Is there a complete gap above band 6 of a hexagonal lattice with space group P3c1?

An atom in the infinite continuum has H = −∇² + V with

V = −1.5 [sin(x + 2z) − sin(y − 2z) − sin(x − y − 2z)] − [sin(2x − y) − sin(x − 2y) − sin(x + y)] sin z.

The coordinates are the phases bᵢ·r of the cell's reciprocal basis, so ∇² = ∂x² + ∂x∂y + ∂y² + 0.5∂z², with energies in units of ħ²b₁²/2m. Reciprocal vectors G = (h, j, l) have integer entries, and |G|² = h² + hj + j² + 0.5l². Bound Δ = min E₇(k) − max E₆(k), over the whole Brillouin zone of the primitive cell. Γ is the point k = 0.

Bounds are rounded outwards (lower ones down, upper ones up), and squared distances are rounded up. Percentages and bounds on Δ come from the printed numbers, unless marked “before rounding” or “by slope”.

Term by term V ≥ −(1.5×3 + 1×3) = −7.5, and subdividing the cell proves V ≥ v = −4.51. Treated as separate oscillators (uncertified), the wells give Δ ≈ 2.1.

well at (in units of π) | per primitive cell | V | curvatures κ | quanta √(2κ) | lowest level
(0, 0, 1/4) | 6 | −4.50 | 2.25, 2.25, 9.00 | 2.12, 2.12, 4.24 | −0.26

Symmetry and time reversal leave 1/12 of the zone, a polyhedron with corners A = (0, 0, 1/2), A′ = (0, 0, −1/2), L = (1/2, 0, 1/2), L′ = (1/2, 0, −1/2), H = (1/3, 1/3, 1/2) and H′ = (1/3, 1/3, −1/2), where |k|² ≤ 11/24. Plane waves up to a cutoff give upper bounds. On the rest H(k) ≥ d(G) = (|G| − |k|max)² − 4.51. If every d exceeds 0.1, subtracting Σ V|G⟩⟨G|V/(d − 0.1) over them (Schur) gives a lower matrix, whose levels below 0.1 are lower bounds at every k. Where a coarse search puts the edges, the two matrices give:

G² up to | waves | least d | E₆ at Γ | E₇ at M = (1/2, 0, 0)
2 | 23 | (√3 − 0.677)² − 4.51 ≈ −3.4 | ≤ 0.109, no lower bound | ≤ 0.564, no lower bound
4.5 | 73 | (√5 − 0.677)² − 4.51 ≈ −2.1 | ≤ −0.411, no lower bound | ≤ 0.206, no lower bound
7.5 | 157 | (√8 − 0.677)² − 4.51 ≈ 0.12 | [−2.397, −0.643] | [−1.944, −0.129]
11.5 | 273 | (√12 − 0.677)² − 4.51 ≈ 3.3 | [−0.728, −0.657] | [−0.212, −0.155]
16 | 443 | (√16.5 − 0.677)² − 4.51 ≈ 6.9 | [−0.6826, −0.6759] | [−0.1766, −0.1717]

With 443 waves, the symmetry points and corners show that Δ ≤ −0.171 + 0.683 = 0.512:

k | levels for V = 0 | lower bands, roughly | E₆ | E₇
Γ | 0, 1/2 (×2), 1 (×6) | −1.17, −1.02, −0.94, −0.77, −0.75 | [−0.683, −0.675] | [−0.127, −0.119]
A | 1/8 (×2), 9/8 (×14) | −1.12, −1.12, −0.85, −0.84, −0.70 | [−0.708, −0.699] | [−0.112, −0.104]
M = (1/2, 0, 0) | 1/4 (×2), 3/4 (×6) | −1.02, −0.98, −0.97, −0.88, −0.85 | [−0.828, −0.820] | [−0.177, −0.171]
K = (1/3, 1/3, 0) | 1/3 (×3), 5/6 (×6) | −0.98, −0.95, −0.94, −0.92, −0.90 | [−0.866, −0.858] | [−0.058, −0.052]
L | 3/8 (×4), 7/8 (×4) | −0.99, −0.99, −0.94, −0.94, −0.82 | [−0.832, −0.822] | [−0.107, −0.098]
H | 11/24 (×6), 35/24 (×12) | −0.96, −0.96, −0.93, −0.93, −0.89 | [−0.896, −0.888] | [−0.017, −0.009]

In between, use that H(k) − |k|² is affine in k. Cut the domain into eight cells and freeze the six lowest states of each centre. Their top Ritz value is at least E₆ and convex in k, so the corners prove E₆ ≤ −0.511:

corners (worst 6 cells) | top Ritz value there
A, A′, (1/4, 0, 0), (1/6, 1/6, 0) | −0.511, −0.515, −0.719, −0.722
A, L, H, (1/6, 1/6, 0) | −0.512, −0.768, −0.810, −0.690
(1/6, 1/6, 0), A′, L′, H′ | −0.668, −0.520, −0.750, −0.792
A, L, (1/4, 0, 0), (1/6, 1/6, 0) | −0.539, −0.743, −0.708, −0.712
(1/4, 0, 0), A′, L′, (1/6, 1/6, 0) | −0.711, −0.549, −0.719, −0.706
(1/6, 1/6, 0), L, H, H′ | −0.736, −0.677, −0.780, −0.594

For E₇, cut the domain afresh, and in each cell add to the lower matrix a large multiple of the projector on the centre's six lowest states. That has rank six, so the least eigenvalue μ is still at most E₇. For any point c, μ − |k − c|² is concave in k, so its least value at the corners bounds the whole cell. With rounded entries this gives E₇ ≥ −0.287:

corners (worst 6 cells) | μ there | c | squared distance to c | least difference
(1/6, 1/6, 0), L, H, H′ | −0.138, −0.179, −0.046, −0.092 | (0.43, 0.14, 0.07) | 0.066, 0.108, 0.121, 0.191 | −0.287
(1/6, 1/6, 0), L, L′, H′ | −0.140, −0.150, −0.143, −0.077 | (0.48, 0.03, 0.01) | 0.075, 0.121, 0.131, 0.200 | −0.277
A, A′, (1/4, 0, 0), (1/6, 1/6, 0) | −0.136, −0.137, −0.159, −0.141 | (0, 0, 0) | 0.125, 0.125, 0.063, 0.084 | −0.262
(1/6, 1/6, 0), A′, L′, H′ | −0.126, −0.224, −0.138, −0.065 | (0.15, 0.02, −0.45) | 0.126, 0.028, 0.118, 0.191 | −0.256
A, L, H, (1/6, 1/6, 0) | −0.225, −0.133, −0.053, −0.130 | (0.15, 0.02, 0.44) | 0.028, 0.118, 0.192, 0.122 | −0.253
(1/4, 0, 0), L, L′, (1/6, 1/6, 0) | −0.158, −0.115, −0.122, −0.146 | (0.5, 0, −0.01) | 0.063, 0.131, 0.121, 0.084 | −0.246

Conversely, E₆ ≥ −0.6826 at Γ and E₇ ≤ −0.1717 at M = (1/2, 0, 0), so Δ ≤ 0.5109. The slack is the distance to that, as a share of its size. Now bisect the worst cell repeatedly, each half keeping its parent's bound if that is better. Here the corner values and distances aren't rounded. For comparison, the last column uses only that √(E + 4.51) has slope at most 1 in k, with at least as many cells.

cells | max E₆ ≤ | min E₇ ≥ | Δ ≥ | slack | time | Δ ≥, by slope
3 + 3 | −0.224 | −0.409 | −0.185 | 136% | 2.0 s | −4.125
8 + 8 | −0.511 | −0.285 | 0.226 | 56% | 6.8 s | −2.981
40 + 40 | −0.644 | −0.192 | 0.452 | 12% | 38 s | −1.398
200 + 200 | −0.675 | −0.177 | 0.498 | 2.5% | 190 s | −0.475

So 0.498 ≤ Δ ≤ 0.5109, and the gap is complete. Before rounding, the cutoff's uncertainty in the two levels behind the upper bound makes up nearly all of this interval. The cells that could still hold the edges are too spread out to locate them. The oscillator estimate is about 4.1 to 4.2 times the gap.

The same proof at other depths gives:

V scaled by | max E₆ | min E₇ | Δ
0.25 | [0.948, 0.950] | [0.682, 0.685] | [−0.268, −0.263]
0.5 | [0.544, 0.550] | [0.492, 0.497] | [−0.058, −0.047]
0.75 | [−0.042, −0.039] | [0.200, 0.203] | [0.239, 0.245]
1 | [−0.6826, −0.675] | [−0.177, −0.1717] | [0.498, 0.5109]

The gap opens between 0.5 and 0.75 times this depth.